Counting the bound states of a Woods–Saxon well

In the continuum in three dimensions, H = −21∇² + V(r), in MeV and fm, with V(r) = −50/(1 + e^((r − 4)/0.5)). For E = 0, −20 and −30, limit the number N(ℓ) of levels below E with angular momentum ℓ, and the total Σ(2ℓ + 1)N(ℓ).

Limits and their constants are rounded outwards to the digits shown (lower ones down, upper ones up), before being turned into whole counts. The tables' limits and the percentages come from the printed numbers.

In t = ln r, N(ℓ) counts the levels of −d²/dt² − q below −λ², where λ = ℓ + ½ and q = r²(E − V)/21. At E = 0, q = 50r²/(21(1 + e^(2r − 8))), which peaks at r ≈ 3.5. As q ≤ 21.34 ≤ 5.5², only ℓ ≤ 4 can count (Hardy). Each nodal interval needs its own share of ∫q₊^p dt, where q₊ = max(q, 0) (Bargmann for p = 1, otherwise Glaser–Martin–Grosse–Thirring):
∫q₊ dt ≈ 20.027, times 1/2, gives N ≤ 10.02/λ
∫q₊² dt ≈ 269.36, times 3/16, gives N ≤ 50.51/λ³
∫q₊⁴ dt ≈ 80814, times 945/8192, gives N ≤ 9323/λ⁷
∫√q₊ dt ≈ 7.2418, times 2/π, gives N ≤ 4.62, as V is monotonic (Calogero–Cohn)
Solvable wells in t, with y ∝ r^b, give both limits. Morse's c + A(2y − y²) has ⌈(√A − √(λ² − c))/|b| − ½⌉ levels. Pöschl and Teller's c + Ay/(1 + y)² has ⌈(√(A + b²/4) − 2√(λ² − c))/b − ½⌉ levels. A negative count means none. Interval arithmetic proves:
(a) Aimed at ℓ = 0, y = (r/3.7)² allows q ≥ 16(2y − y²), so N ≥ ⌈1.500 − λ/2⌉.
(b) Aimed at ℓ = 3, y = (r/3.4)⁶ allows q ≤ 7.42 + 60y/(1 + y)², so N ≤ ⌈0.885 − √(λ² − 7.42)/3⌉ for λ² > 7.42.
(c) Aimed at ℓ = 0, y = (r/2.9)³ allows q ≤ 0.15 + 96y/(1 + y)², so N ≤ ⌈2.805 − 2√(λ² − 0.15)/3⌉.
The table has the three integral limits that depend on λ, which are to be rounded down, and the lettered ones, which are to be rounded up. Then come the range that all the limits prove, Calogero and Cohn's included, and the true N from a validated node count.
ℓ | p=1 | p=2 | p=4 | (a) | (b) | (c) | proved | N
0 | 20.1 | 405 | 1200000 | 1.25 | none | 2.60 | 2–3 | 2
1 | 6.68 | 14.97 | 546 | 0.75 | none | 1.84 | 1–2 | 2
2 | 4.01 | 3.24 | 15.3 | 0.25 | none | 1.16 | 1–2 | 1
3 | 2.87 | 1.18 | 1.45 | −0.25 | 0.16 | 0.49 | 0–1 | 1
4 | 2.23 | 0.56 | 0.25 | −0.75 | −0.30 | −0.18 | 0 | 0
The total, 20, is bracketed by 2 + 3 + 5 = 10 and 3 + 6 + 10 + 7 = 26. For ℓ ≤ 4, Bargmann alone allows 90, and all the integrals 38. Numerically, as λ rises from ½, N drops at λ ≈ 1.58 and 3.59. These have Σλ ≈ 5.17 and Σλ³ ≈ 50.21, which are 52% and 99% of their Lieb–Thirring limits, 10.02 and 50.51.

At E = −20, q = 10r²(5/(1 + e^(2(r − 4))) − 2)/21, which peaks at r ≈ 3.2 and vanishes at 4.20. As q ≤ 10.54 ≤ 3.5², only ℓ ≤ 2 can count. The integrals are about 8.7147, 58.621, 4330.7 and 4.4396, so N ≤ 4.358/λ, 10.992/λ³, 499.6/λ⁷ and 2.83.
(a) Aimed at ℓ = 0, y = (r/3.1)^(5/2) allows q ≥ 9.7(2y − y²), so N ≥ ⌈0.745 − 2λ/5⌉.
(b) Aimed at ℓ = 2, y = (r/3)⁶ allows q ≤ 3.21 + 32y/(1 + y)², so N ≤ ⌈0.568 − √(λ² − 3.21)/3⌉ for λ² > 3.21.
(c) Aimed at ℓ = 0, y = (r/2.8)³ allows q ≤ 0.11 + 44y/(1 + y)², so N ≤ ⌈1.767 − 2√(λ² − 0.11)/3⌉.
ℓ | p=1 | p=2 | p=4 | (a) | (b) | (c) | proved | N
0 | 8.72 | 87.94 | 64000 | 0.54 | none | 1.52 | 1–2 | 1
1 | 2.91 | 3.26 | 29.3 | 0.14 | none | 0.80 | 1 | 1
2 | 1.75 | 0.71 | 0.82 | −0.26 | −0.01 | 0.12 | 0 | 0
The total, 4, is bracketed by 1 + 3 = 4 and 2 + 3 = 5.

At E = −30, q = 10r²(5/(1 + e^(2(r − 4))) − 3)/21, which peaks at r ≈ 3.0 and vanishes at 3.80. As q ≤ 6.03 ≤ 2.5², only ℓ ≤ 1 can count. The integrals are about 4.9020, 18.8164, 454.52 and 3.3147, so N ≤ 2.451/λ, 3.529/λ³, 52.44/λ⁷ and 2.12.
(a) Aimed at ℓ = 0, y = (r/2.8)^(5/2) allows q ≥ −0.02 + 5.4(2y − y²), so N ≥ ⌈0.429 − 2√(λ² + 0.02)/5⌉.
(b) Aimed at ℓ = 1, y = (r/2.7)⁶ allows q ≤ 1.55 + 21.2y/(1 + y)², so N ≤ ⌈0.416 − √(λ² − 1.55)/3⌉ for λ² > 1.55.
(c) Aimed at ℓ = 0, y = (r/2.7)³ allows q ≤ 0.09 + 24.4y/(1 + y)², so N ≤ ⌈1.221 − 2√(λ² − 0.09)/3⌉.
ℓ | p=1 | p=2 | p=4 | (a) | (b) | (c) | proved | N
0 | 4.91 | 28.3 | 6720 | 0.22 | none | 0.96 | 1 | 1
1 | 1.64 | 1.05 | 3.07 | −0.18 | 0.14 | 0.25 | 0–1 | 0
The total, 1, is bracketed by 1 and 1 + 3 = 4.